Where the heavier nuclei go in He₂H₂⁵⁺ as a piece of the face-centred cubic lattice

Sites 1–4 are fixed at (0,1,0), (1,0,0), (2,0,1) and (3,1,1), in units of 1.4/√2. Arrangement I has He on 1 and 2; II has He on 1 and 3; III has He on 1 and 4; IV has He on 2 and 3. The other sites hold protons. An electron in ℝ³ has H = −½Δ − Σ Zᵢ/rᵢ in atomic units, Zᵢ being the 4 charges and rᵢ its distances to them. How do I, II, III and IV rank by the ground energy E, and by E + U with the nuclear repulsion U?

Bounds are rounded outwards (lower ones down, upper ones up). Differences and the percentage come from the printed bounds.

First, each one's point group, its repulsion, and the upper bound from an atomic orbital exp(−Zᵢrᵢ) on the best site:
I (C₁): U = 7/1.4 + 4/√5.88 + 2/√9.8 is in [7.28844, 7.28845]. Site 2 feels the potential 3/1.4 + 1/2.42 ≈ 2.56, and gives E ≤ −4.52.
II (C₁): U = 6/1.4 + 5/√5.88 + 2/√9.8 is in [6.98655, 6.98656]. Site 3 feels the potential 2/1.4 + 2/2.42 ≈ 2.26, and gives E ≤ −4.23.
III (C₂): U = 5/1.4 + 4/√5.88 + 4/√9.8 is in [6.49875, 6.49876]. Site 1 feels the potential 1/1.4 + 1/2.42 + 2/3.13 ≈ 1.77, and gives E ≤ −3.75.
IV (C₂): U = 8/1.4 + 4/√5.88 + 1/√9.8 is in [7.68329, 7.68330]. Site 2 is as in I.

By Lieb's monotonicity theorem, E can't fall if none of the 6 distances shrinks. No matching of equal nuclei does that for any two of I, II, III and IV.

Write E = −k²/2. Relative to −½Δ + k²/2, each k/rᵢ has the eigenvalue 1/n on the nth shell of Sturmians (hydrogen orbitals with exponent k) about its site. Raising these to 1/(N+1) past shell N can only strengthen the attraction, and dropping them only weaken it, so finite matrices enclose E (Birman–Schwinger). The table has these enclosures, and how many of the 6 pairs they order.
N | I | II | III | IV | by E | by E+U | time
2 | [−5.86, −3.44] | [−5.66, −3.05] | [−5.61, −2.77] | [−5.88, −3.53] | 0 | 0 | 90 ms
4 | [−4.94, −4.37] | [−4.58, −4.02] | [−4.31, −3.59] | [−5.05, −4.59] | 3 | 0 | 0.1 s
6 | [−4.81, −4.64] | [−4.44, −4.26] | [−4.07, −3.84] | [−4.94, −4.80] | 5 | 3 | 0.4 s
9 | [−4.767, −4.712] | [−4.387, −4.328] | [−4.005, −3.926] | [−4.906, −4.858] | 6 | 5 | 3.1 s

N = 9 leaves open I/III in E + U. The ground state is invariant under its point group, and the same shells give a floor ρ under the second invariant level. So an invariant Gaussian trial function with variance σ² has Temple's E ≥ ⟨H⟩ − σ²/(ρ − ⟨H⟩).
I: 452 functions (13 s) give E ≤ ⟨H⟩ ≤ −4.746078 and σ² ≤ 0.000243; with ρ = −3.79, E(I) ≥ −4.746078 − 0.000243/0.956078 ≥ −4.74634.
III: 226 functions (7.0 s) give E ≤ ⟨H⟩ ≤ −3.972489 and σ² ≤ 0.000133; with ρ = −2.99, E(III) ≥ −3.972489 − 0.000133/0.982489 ≥ −3.97263.

With the best bounds above, the differences in E are I − IV in [0.111, 0.160], II − I in [0.359, 0.419] and III − II in [0.355, 0.415]. So IV < I < II < III. The widest enclosure is 6.7% of the least difference between IV and III, 0.88537. The differences in E + U are I − III in [0.01582, 0.01626], II − I in [0.057, 0.117] and IV − II in [0.11, 0.23]. So III < I < II < IV. I beats II although its nuclei repel more.